Counting the levels of the Hellmann pseudopotential

In the continuum in three dimensions, H = −½∇² + V(r) in atomic units, with V(r) = −1/r + 20e^(−2r)/r. For E = −0.008, −0.014 and −0.03, limit the number N(ℓ) of levels below E with angular momentum ℓ, and the total Σ(2ℓ + 1)N(ℓ).

Limits and their constants are rounded outwards to the digits shown (lower ones down, upper ones up), before being turned into whole counts; bounds on q may have an extra margin. The tables' limits and the percentages come from the printed numbers.

In t = ln r, N(ℓ) counts the levels of −d²/dt² − q below −λ², where λ = ℓ + ½ and q = r²(E − V)/0.5. At E = −0.008, q = 2r − 0.016r² − 40r e^(−2r), which peaks at r ≈ 62 and vanishes at 1.50 and 125. As q ≤ 62.51 ≤ 8.5², only ℓ ≤ 7 can count (Hardy). Each nodal interval needs its own share of ∫q₊^p dt, where q₊ = max(q, 0) (Bargmann for p = 1, otherwise Glaser–Martin–Grosse–Thirring):
∫q₊ dt ≈ 121.022, times 1/2, gives N ≤ 60.52/λ
∫q₊² dt ≈ 5197.8, times 3/16, gives N ≤ 974.6/λ³
∫q₊⁴ dt ≈ 1.3951×10⁷, times 945/8192, gives N ≤ 1610000/λ⁷
Solvable wells in t, with y ∝ r^b, give both limits. Morse's c + A(2y − y²) has ⌈(√A − √(λ² − c))/|b| − ½⌉ levels. A negative count means none. Interval arithmetic proves:
(a) Aimed at ℓ = 0, y = r/62 allows q ≥ −7.54 + 70(2y − y²), so N ≥ ⌈7.866 − √(λ² + 7.54)⌉.
(b) Aimed at ℓ = 5, y = r/62 allows q ≤ 1.99 + 61(2y − y²), so N ≤ ⌈7.311 − √(λ² − 1.99)⌉ for λ² > 1.99.
(c) Aimed at ℓ = 0, y = r/68 allows q ≤ 69(2y − y²), so N ≤ ⌈7.807 − λ⌉.
The table has the three integral limits that depend on λ, which are to be rounded down, and the lettered ones, which are to be rounded up. Then come the range that all the limits prove, and the true N from a validated node count.
ℓ | p=1 | p=2 | p=4 | (a) | (b) | (c) | proved | N
0 | 121.1 | 7800 | 207000000 | 5.07 | none | 7.31 | 6–8 | 7
1 | 40.4 | 289 | 94300 | 4.73 | 6.81 | 6.31 | 5–7 | 6
2 | 24.3 | 62.4 | 2640 | 4.15 | 5.25 | 5.31 | 5–6 | 5
3 | 17.3 | 22.8 | 251 | 3.41 | 4.11 | 4.31 | 4–5 | 4
4 | 13.5 | 10.7 | 43.1 | 2.59 | 3.04 | 3.31 | 3–4 | 3
5 | 11.1 | 5.86 | 10.6 | 1.71 | 1.995 | 2.31 | 2 | 2
6 | 9.32 | 3.55 | 3.29 | 0.80 | 0.97 | 1.31 | 1 | 1
7 | 8.07 | 2.32 | 1.21 | −0.13 | −0.05 | 0.31 | 0 | 0
The total, 140, is bracketed by 6 + 15 + 25 + 28 + 27 + 22 + 13 = 136 and 8 + 21 + 30 + 35 + 36 + 22 + 13 = 165. For ℓ ≤ 7, Bargmann alone allows 955, and all the integrals 679. Numerically, as λ rises from ½, N drops at λ ≈ 0.96, 2.38, 3.41, 4.41, 5.41, 6.41 and 7.41. These have Σλ ≈ 30.39 and Σλ³ ≈ 968.4, which are 50% and 99% of their Lieb–Thirring limits, 60.52 and 974.6.

At E = −0.014, q = r(2 − 0.028r − 40e^(−2r)), which peaks at r ≈ 36 and vanishes at 1.51 and 71.4. As q ≤ 35.72 ≤ 6.5², only ℓ ≤ 5 can count. The integrals are about 67.464, 1690.3 and 1487300, so N ≤ 33.74/λ, 317.0/λ³ and 171600/λ⁷.
(a) Aimed at ℓ = 0, y = r/36 allows q ≥ −7.56 + 43(2y − y²), so N ≥ ⌈6.057 − √(λ² + 7.56)⌉.
(b) Aimed at ℓ = 0, y = r/36 allows q ≤ 36(2y − y²), so N ≤ ⌈5.500 − λ⌉.
ℓ | p=1 | p=2 | p=4 | (a) | (b) | proved | N
0 | 67.5 | 2540 | 22000000 | 3.26 | 5.00 | 4–5 | 5
1 | 22.5 | 93.93 | 10100 | 2.92 | 4.00 | 3–4 | 4
2 | 13.5 | 20.3 | 282 | 2.34 | 3.00 | 3 | 3
3 | 9.64 | 7.40 | 26.7 | 1.60 | 2.00 | 2 | 2
4 | 7.50 | 3.48 | 4.60 | 0.78 | 1.00 | 1 | 1
5 | 6.14 | 1.91 | 1.13 | −0.10 | 0.00 | 0 | 0
The total, 55, is bracketed by 4 + 9 + 15 + 14 + 9 = 51 and 5 + 12 + 15 + 14 + 9 = 55.

At E = −0.03, q = r(2 − 0.06r − 40e^(−2r)), which peaks at r ≈ 17 and vanishes at 1.52 and 33.3. As q ≤ 16.67 ≤ 4.5², only ℓ ≤ 3 can count. The integrals are about 29.406, 360.41 and 70365, so N ≤ 14.71/λ, 67.58/λ³ and 8118/λ⁷.
(a) Aimed at ℓ = 0, y = r/17 allows q ≥ −8.36 + 25(2y − y²), so N ≥ ⌈4.500 − √(λ² + 8.36)⌉.
(b) Aimed at ℓ = 0, y = r/17 allows q ≤ 17(2y − y²), so N ≤ ⌈3.624 − λ⌉.
ℓ | p=1 | p=2 | p=4 | (a) | (b) | proved | N
0 | 29.5 | 541 | 1040000 | 1.56 | 3.13 | 2–4 | 3
1 | 9.81 | 20.1 | 476 | 1.24 | 2.13 | 2–3 | 2
2 | 5.89 | 4.33 | 13.4 | 0.67 | 1.13 | 1–2 | 2
3 | 4.21 | 1.58 | 1.27 | −0.04 | 0.13 | 0–1 | 1
The total, 26, is bracketed by 2 + 6 + 5 = 13 and 4 + 9 + 10 + 7 = 30.